Stability against breakup of charges (+3, +2, −2, −2) of masses (5, 1.5, 1, 1)

Four point charges move in continuous three-dimensional space, with H = Σ pᵢ²/2mᵢ + Σᵢ<ⱼ qᵢqⱼ/rᵢⱼ and ħ = 1. Particles 1 to 4 have charges +3, +2, −2, −2 and masses 5, 1.5, 1, 1. E is the bottom of the spectrum, at zero total momentum, with identical particles symmetric in space. Labels such as 13 name groups of particles. Is there a bound state, and by how much?

All bounds are rounded outwards (lower ones down, upper ones up), with T and the required −V rounded up. Percentages come from the printed numbers and, except the first trial function's, are rounded down.

By the HVZ theorem the continuum starts at the lowest breakup into two fragments. A trial energy proves binding only against lower bounds on those. A fragment with no attraction counts as 0, and a pair with attraction −g/r and ν = 1/mᵢ + 1/mⱼ has −g²/(2ν). Triples are bounded below by a verified local energy (Barta) or by their pairs. Upper bounds come from Gaussians or from their own breakups. Rounded outwards:
13, 14: g = 6, ν = 1.2, energy −15
23, 24: g = 4, ν = 5/3, energy −4.8
123, 124: [−15.0200, −15.0000], not shown to be below its pair 13
134: [−19.4548, −19.4020], at least 29% below its pair 13
234: [−5.0494, −5.0187], at least 4.5% below its pair 23

The breakups, up to symmetry, are:
fragments | their charges | energy
13 + 24 | +1, 0 | −19.8
134 + 2 | −1, +2 | [−19.4548, −19.4020]
123 + 4 | +3, −2 | [−15.0200, −15.0000]
234 + 1 | −2, +3 | [−5.0494, −5.0187]
12 + 34 | +5, −4 | 0
The lowest is 13 + 24.

A first trial function is exp(−Σ aᵢⱼrᵢⱼ²), with a₁₃ = a₁₄ = 4.1, a₂₃ = a₂₄ = 0.30 and the rest zero. Its kinetic energy is (3/2)Σaν ≈ (3/2)(2 × 4.1 × 1.2 + 2 × 0.30 × 5/3) ≈ 16.26. Each ⟨1/r⟩ is √(8/(πΩ)), where Ω is the pair's resistance in a network of conductances aᵢⱼ: Ω₁₂ = 1.789, Ω₁₃ = Ω₁₄ = 0.2356, Ω₂₃ = Ω₂₄ = 1.780, Ω₃₄ = 0.4545. The potential energy is 6 × 1.193 − 12 × 3.288 − 8 × 1.196 + 4 × 2.367 ≈ −32.40. The total, about −16.14, is 18% short of −19.8000.

Sums of such Gaussians, symmetrized and with every aᵢⱼ locally optimized as a random search adds terms, under a growing cap on their widths, give in ball arithmetic the upper bounds U. Margins are relative, and rounded down.
Gaussians | U | margin below −19.8000 | seconds
1 | −18.31 | −7.53% | 0.03
3 | −20.42 | 3.13% | 0.08
8 | −21.26 | 7.37% | 0.3
20 | −21.5370 | 8.77% | 1.0
60 | −21.5856 | 9.01% | 2.7
200 | −21.5894 | 9.03% | 13

U first passes −19.8000 with three Gaussians. The system is bound, by at least 1.78. A separate splitting of H into triples gives E ≥ −23.356, so the binding energy is at most 3.56.

In the last trial state (⟨1/r⟩ is rounded so as to raise the energy, and ⟨r⟩ is uncertified):
pairs | qᵢqⱼ | ⟨1/r⟩ | ⟨r⟩ | ⟨r⟩ of the pair alone
12 | +6 | 1.4391 | 0.870 | –
13, 14 | −6 | 3.8784 | 0.424 | 0.300
23, 24 | −4 | 1.7116 | 0.838 | 0.625
34 | +4 | 2.1053 | 0.636 | –
Its potential energy is thus V ≤ −43.177, and its kinetic energy is found to be T ≤ 15.941/m₁ + 2.1634/m₂ + 8.4796/m₃ + 8.4796/m₄. For other masses the same state, best dilated, gives E ≤ −V²/(4T). That proves binding if it's below each breakup whose fragments don't have opposite charges, since a 1/r tail binds any that do. For example:
change | T | E ≤ | those breakups ≥ | verdict
m₁ × 0.8 | 22.387 | −20.818 | −19.200 (13 + 24) | bound
m₁ × 1.25 | 20.953 | −22.243 | −20.318 (13 + 24) | bound
m₂ × 0.8 | 21.951 | −21.231 | −19.364 (13 + 24) | bound
m₂ × 1.25 | 21.302 | −21.878 | −20.218 (13 + 24) | bound
m₃ × 0.8 | 23.710 | −19.656 | −19.174 (14 + 23) | bound
m₃ × 1.25 | 19.894 | −23.427 | −22.800 (13 + 24) | bound
m₃ and m₄ × 0.8 | 25.830 | −18.043 | −16.588 (13 + 24) | bound
m₃ and m₄ × 1.25 | 18.198 | −25.610 | −23.455 (13 + 24) | bound
At the original masses it's enough that −V ≥ 41.352 > √(4 × 21.590 × 19.8000). The repulsions add up to at most 17.06 and can only raise thresholds, so they could all be 10% stronger.

Suppose that only one level of the trial state's symmetry lay below ρ = −19.8000, which isn't proved. With the state's variance of 8.88 and ρ − U ≥ 1.78, Temple's inequality would give E ≥ −21.58945 − 8.88/1.78 ≥ −26.58, no better than −23.356. A further calculation, which weights the residual by the inverse kinetic energy (Lehmann and Goerisch), would give −21.59256. Without the hypothesis, this shows only that some level lies between that value and ρ.